The order of 2 forms of FHSi, by two-sided energy bounds

A. HSiF lies in the yz plane, with z pointing from Si to F and H on the +y side. It has Si–H = 1.55 Å, Si–F = 1.64 Å and ∠HSiF = 97°. Its state is the lowest ¹A′ in Cs, from 6a′² 7a′² 8a′² 2a″² 9a′² 10a′².
B. HSiF lies in the yz plane, with z pointing from Si to F and H on the +y side. It has Si–H = 1.50 Å, Si–F = 1.64 Å and ∠HSiF = 114°. Its state is the lowest ³A″ in Cs, from 6a′² 7a′² 8a′² 2a″² 9a′² 10a′¹ 3a″¹.

At each geometry Ĥ is the Coulomb Hamiltonian of 12 electrons (12 more are frozen) in 9 orbitals: the highest occupied orbitals of restricted Hartree–Fock in cc-pVTZ, and the virtual combinations that complete the STO-3G space by largest overlap. Its rounded integrals define a finite-basis problem, not the continuum one. Bound the energy differences, in mEh, from k Lanczos steps on each Hartree–Fock (HF) determinant. Bounds are rounded outwards. Widths are taken from the printed bounds; other table entries, intermediate steps and diagnostics use unrounded values.

As exceptions, Ritz differences, bounds on differences and percentages based on them come from bounds that are already rounded. The percentage after “at least” is rounded down.

Count each spectrum from its own HF energy (−389.004 Eh for A), so that the first Lanczos element is a₁ = 0. Later diagonal elements are a_k, and off-diagonal ones b_k. β is the second level rounded down, proved by an untimed Cholesky factorization of the whole matrix with its lowest state lifted. Percentages are the largest uncertified weights of excitations.
form | HF energy | states | second level | β | largest part of b₁² | b₁ | a₂ | b₂
A | 0 | 1316 | 54% 10a′ → 11a′ | 382 | 8.2% 9a′² → 12a′² | 234.72 | 1696.33 | 922.60
B | 35.84327 | 1722 | 84% 9a′ → 10a′ | 235 | 15% 9a′² → 12a′² | 200.12 | 1799.52 | 854.71

The lowest Ritz value U is an upper bound, and Temple's U − σ²/(β − U) a lower one. Lehmann's, the best from the same moments, is the lowest level after adding the diagonal element that makes β an eigenvalue. Take k = 2. For A, U = 1696.33/2 − √(1696.33²/4 + 234.72²) ≈ −31.88, with the residual σ = 922.60×31.88/√(234.72² + 31.88²) = 124.17, so Temple gives −31.88 − 124.17²/413.88 ≈ −69.2. Lehmann's extra element is 382 + 922.60²/(1696.33 − 382 + 234.72²/382) = 965.6, which gives −59.6. For B, U = 1799.52/2 − √(1799.52²/4 + 200.12²) ≈ −21.99, with the residual σ = 854.71×21.99/√(200.12² + 21.99²) = 93.36, so Temple gives −21.99 − 93.36²/256.99 ≈ −56. Lehmann's extra element is 235 + 854.71²/(1799.52 − 235 + 200.12²/235) = 656.1, which gives −49.3.

To enclose the difference between B and A (uncertified, 49.99), start from that of the HF energies, add a bound on the first one's correlation energy, and subtract the opposite bound on the second's. The correlation energies shown use Lehmann's bound:
k | ms | correlation, A | correlation, B | Ritz difference (no bound) | Temple | Lehmann | width/difference
1 | 5 | [−144.3, 0] | [−170.5, 0] | 35.8 | [−134.7, 180.2] | [−134.7, 180.2] | 6.3
2 | 10 | [−59.6, −31.8] | [−49.3, −21.9] | 45.7 | [11.7, 83.2] | [18.3, 73.6] | 1.1
3 | 14 | [−46.1, −37.9] | [−32.0, −25.4] | 48.34 | [39.2, 61.5] | [41.7, 56.6] | 0.30
4 | 19 | [−42.8, −39.5] | [−28.6, −26.2] | 49.14 | [45.0, 55.8] | [46.7, 52.5] | 0.12
6 | 28 | [−41.39, −40.62] | [−27.18, −26.67] | 49.79 | [48.69, 51.94] | [49.28, 50.57] | 0.026
8 | 37 | [−41.07, −40.88] | [−26.92, −26.77] | 49.95 | [49.53, 50.53] | [49.80, 50.15] | 0.0070
10 | 45 | [−41.008, −40.961] | [−26.862, −26.815] | 49.99 | [49.816, 50.148] | [49.942, 50.037] | 0.0019

Against the uncertified −40.99 and −26.84, the printed upper bounds at k = 4 are off by 1.49 and 0.64, which cancel to 0.85 in their difference. In the enclosure they add, along with Lehmann's 1.81 and 1.76, to 5.7 before its own rounding. The first row to prove that B lies above A is k = 2. Correlation within this space raises the difference by at least 39%.

form | largest weights (uncertified) | correlation, k = 10 | above A | kJ/mol | CCSD(T), kJ/mol
A | 96% RHF | [−41.008, −40.961] | 0 | 0 | 0
B | 98% ROHF | [−26.862, −26.815] | [49.942, 50.037] | [131.12, 131.38] | 162.1

No other symmetry of the same spin in this space falls below these bounds. The last column, uncertified, correlates the valence electrons in all of cc-pVTZ. It puts B 24% above the middle of its interval, an effect of the small space that the bounds do not cover.